Particular solutions in a convex triangle

The vertices are A(0, 0), B(7, 2) and C(1, 5), anticlockwise. Enclose the lowest eigenvalues of the continuum −∇² with hard walls.

Bounds are rounded outwards (lower ones down, upper ones up), and the relative error ε is rounded up.

In polar coordinates about a corner, with θ = 0 on the next side and continuous across the polygon, write [ν] = J_ν(1.2r) sin νθ. If ν is a multiple of 180°/angle, this vanishes on both adjacent sides. The sum u of the terms below solves −∇²u = 1.2²u exactly, and is fitted to be small on the walls. Every fit starts from an accurate finite-element estimate of the level.

corner | angle | terms | r, θ at (2.5, 2.5) | value there
A | 62.74° | 0.37[2.869] + 0.13[5.738] | 3.536, 29.1° | 0.163
B | 42.51° | 0.68[4.234] − 0.12[8.469] | 4.528, 20.2° | 0.265
C | 74.74° | 1.25[2.408] − 0.21[4.816] + 0.53[7.225] | 2.915, 42.3° | 0.571

side | u at its midpoint, corner by corner | proved bound on its size along the side
AB | −0.0004 | 0.023
BC | 0.0071 | 0.015
CA | 0.0105 | 0.016

On the disc of radius 1.55 about (2.5, 2.5), the angular mean of u is 0.999 J₀(1.2r), whose square integrates to 0.999²π×1.55²(J₀² + J₁²), with J₀ = 0.305 and J₁ = 0.582 at the rim. So ‖u‖ ≥ 1.80. Then ε = (wall maximum)√area/‖u‖ ≤ 0.023√16.5/1.80 ≤ 0.052, and Moler–Payne puts a level between 1.2²/(1 ± ε), in [1.36, 1.52]. It is λ₁, since finite elements prove λ₂ ≥ 2.96. Longer sums, with the wavenumber refitted, give:

terms | relative error ε | lower | upper | time
8 | 0.039 | 1.38 | 1.50 | 40 ms
16 | 0.00082 | 1.4395 | 1.4419 | 60 ms
24 | 0.00021 | 1.44038 | 1.44100 | 70 ms
32 | 5.9×10⁻⁵ | 1.44060 | 1.44078 | 90 ms
40 | 3.0×10⁻⁵ | 1.440644 | 1.440731 | 0.1 s
48 | 1.6×10⁻⁵ | 1.440664 | 1.440711 | 0.2 s

With one corner left out and all 24 terms placed at the others, ε is 0.00048 without C (ν = 2.408), 7.7×10⁻⁵ without B (ν = 4.234) and 4.6×10⁻⁵ without A (ν = 2.869).

Higher levels are enclosed in the same way, and numbered by finite-element bounds on their neighbours.

level | the one before ≤ | the next ≥ | ε, 48 terms | enclosure
2 | 1.45 | 3.67 | 4.9×10⁻⁵ | 2.99375 to 2.99406
3 | 3.00 | 4.92 | 9.1×10⁻⁵ | 3.71752 to 3.71820
4 | 3.72 | 6.11 | 9.7×10⁻⁵ | 4.99934 to 5.00032